Weighted cluster bounds for the Hubbard model on the square lattice at n = 1

Spin-½ electrons move on an infinite two-dimensional lattice. The bond vectors, in the lattice basis, are (1,0), (0,1). Each site has four bonds.

  H = −Σ_bonds t T_ij + Σ_sites (U/2) q_i²,

with T_ij = Σ_σ (c†_iσ c_jσ + h.c.) and q_i = n_i − 1. Here t = 1 and U = 8. There is n = 1 electron per site, and e is the ground-state energy per site. How well do clusters of 2 to 8 sites, and stars, bound e from below?

Bounds are rounded outwards (lower ones down, upper ones up), and levels are rounded down unless marked “about”. Unless stated otherwise, gaps and percentages come from the printed numbers.

Single bonds. Sharing each site's terms equally among its bonds writes H as a sum of two-site operators h.
  2 per cell: h = −T_12 + (q_1² + q_2²). Its covalent and even ionic singlets form [[0, −2], [−2, 2]]. With N = 0 to 4 electrons the lowest levels are 2, 0, 1 − √5 ≥ −1.2361, 0 and 2.
The minima add, so e ≥ 2 × (−1.2361) = −2.4722.

Stars. Give each site its own terms and half of each of its bonds. Its neighbours then enter through a single orbital 2, with hopping ½√(Σt²).
  Σt² = 4 × 1², so h = −T_12 + 4 q_1², with lowest levels 4, 2 − √5 ≥ −0.2361, 2 − 2√2 ≥ −0.8285, 2 − √5 ≥ −0.2361 and 4 for N = 0 to 4.
So e ≥ −0.8285.

Upper bounds come from trial states. Uncorrelated sites, filled at random so as to minimize just the on-site terms, have energy 0. A Hartree–Fock state in a doubled cell (local spins up to 0.45, hardly any net spin) gives e ≤ −0.4658. Separate strips holding 7/8 of the bonds, in matrix-product states of bond dimension 120, give e ≤ −0.4663. A gap is the distance from a lower bound to −0.4663, relative to the energy 0.4663 gained over the uncorrelated sites.

Anderson's clusters. Averaging a ground state over the lattice's symmetries keeps its energy and gives equivalent terms equal means. So if a cluster operator h has the same total coefficient, for each type of term, as one cell of H, then e = ⟨h⟩, which is at least the lowest level λ of h over all sectors of particle number and Sᶻ. Particle–hole symmetry makes a chemical potential unnecessary. A cluster's means refer to the lowest state of h, or to a mixture if there are several. The table gives the lower bound on e when each total is shared equally, and when the shares are optimized. Sites are named by position, so 10 is the site at (1,0).
row | sites | shape | bonds | largest sector | equal weights | optimized | gap | seconds
(a) | 00 01 10 | path | 2 | 9 | −1.5863 | −1.4416 | 209% | <0.1
(b) | 00 01 10 11 | 4-ring | 4 | 36 | −1.0514 | −1.0514 | 125% | <0.1
(c) | 00 01 02 11 | star | 3 | 36 | −1.2921 | −1.0411 | 123% | <0.1
(d) | 00 01 02 10 11 | 4-ring, one dangling site | 5 | 100 | −1.0494 | −0.9144 | 96% | 0.1
(e) | 01 10 11 12 21 | star | 4 | 100 | −1.1402 | −0.8199 | 76% | <0.1
(f) | 00 01 02 10 11 12 | two 4-rings | 7 | 400 | −0.9344 | −0.8490 | 82% | 0.3
(g) | 01 02 10 11 12 21 | 4-ring, two dangling sites | 6 | 400 | −1.0074 | −0.7895 | 69% | 0.4
(h) | 00 01 02 10 11 12 21 | two 4-rings, one dangling site | 8 | 1225 | −0.9294 | −0.7519 | 61% | 1
(i) | 00 01 02 10 11 12 20 21 | three 4-rings | 10 | 4900 | −0.8634 | −0.7156 | 53% | 9
(j) | 01 02 10 11 12 13 21 22 | two 4-rings, two dangling sites | 9 | 4900 | −0.9599 | −0.7092 | 52% | 3
With equal weights (e) and (j) each lose to some smaller cluster. Optimized, (e) with 5 sites beats every equal-weight row. At equal size, optimized (c) beats (b), (e) beats (d), (g) beats (f) and (j) beats (i) despite having fewer bonds.

Number the sites as listed, from 1. Row (a) has bonds 12 13. Its optimized weights round to
  h = −2(T_12 + T_13)/2 + 3.44 q_1² + 0.56(q_2² + q_3²)/2.
With 0, 1, 2, … electrons the lowest levels are about 4.00, 0.02, −1.28, −1.442, −1.28, 0.02, 4.00. The proved minimum gives e ≥ −1.4416.

Row (e) has bonds 13 23 34 35. Its optimized weights round to
  h = −2(T_13 + T_23 + T_34 + T_35)/4 + 0.36(q_1² + q_2² + q_4² + q_5²)/4 + 3.64 q_3².
The levels are about 4.00, 0.10, −0.61, −0.68, −0.75, −0.820, −0.75, −0.68, −0.61, 0.10, 4.00. The proved minimum gives e ≥ −0.8199.

Row (g) has bonds 12 14 25 34 45 46. Its optimized weights round to
  h = −0.23(T_12 + T_25)/2 − 1.01(T_14 + T_45)/2 − 0.76(T_34 + T_46)/2 + 0.68(q_1² + q_5²)/2 + 0.18 q_2² + 0.14(q_3² + q_6²)/2 + 3 q_4².
The levels are about 4.00, 0.73, −0.12, −0.38, −0.60, −0.741, −0.789, −0.741, −0.60, −0.38, −0.12, 0.73, 4.00. The proved minimum gives e ≥ −0.7895.

Row (j) has bonds 12 14 25 34 45 47 56 58 78. In its certificate, h is the sum over rows of the coefficient times the average of the operators.
operators | equal share | mean at equal shares (uncertified) | optimized coefficient, rounded
T_ij, total −2:
  T_12, T_78 | 2/9 | 1.12 | −0.15
  T_14, T_25, T_47, T_58 | 4/9 | 0.61 | −0.99
  T_34, T_56 | 2/9 | 1.12 | −0.34
  T_45 | 1/9 | 0.42 | −0.52
q_i², total 4:
  q_1², q_2², q_7², q_8² | 1/2 | 0.16 | 0.8
  q_3², q_6² | 1/4 | 0.12 | −0.02
  q_4², q_5² | 1/4 | 0.22 | 3.22
The levels are about 4.00, 1.79, 0.26, −0.03, −0.31, −0.53, −0.695, −0.701, −0.709, −0.701, −0.695, −0.53, −0.31, −0.03, 0.26, 1.79, 4.00. The proved minimum gives e ≥ −0.7093. A separate certificate, not shown, has less rounded coefficients, and its own minimum over all particle numbers gives −0.7092. Equal weights let ⟨T_34⟩ exceed ⟨T_45⟩ by 0.70, and the optimum brings both to about 0.68.

Reweighting (j) gains 0.2507, or 51% of its gap at equal weights. By the unrounded bounds of separate runs, reweighting only q_i² gives 22% of that gain and only T_ij gives 21%.

The gap 0.2429 of (j) splits among the terms of H by the difference of their uncertified means:
term | coefficient per site | mean in the bound | in the best trial state | part of the gap
T_ij | −2 | 0.6769 | 0.4216 | 0.511
q_i² | 4 | 0.1612 | 0.0942 | −0.268

Result: −0.7092 ≤ e ≤ −0.4663, a gap of 52%. The lower bound comes from the separate certificate for row (j).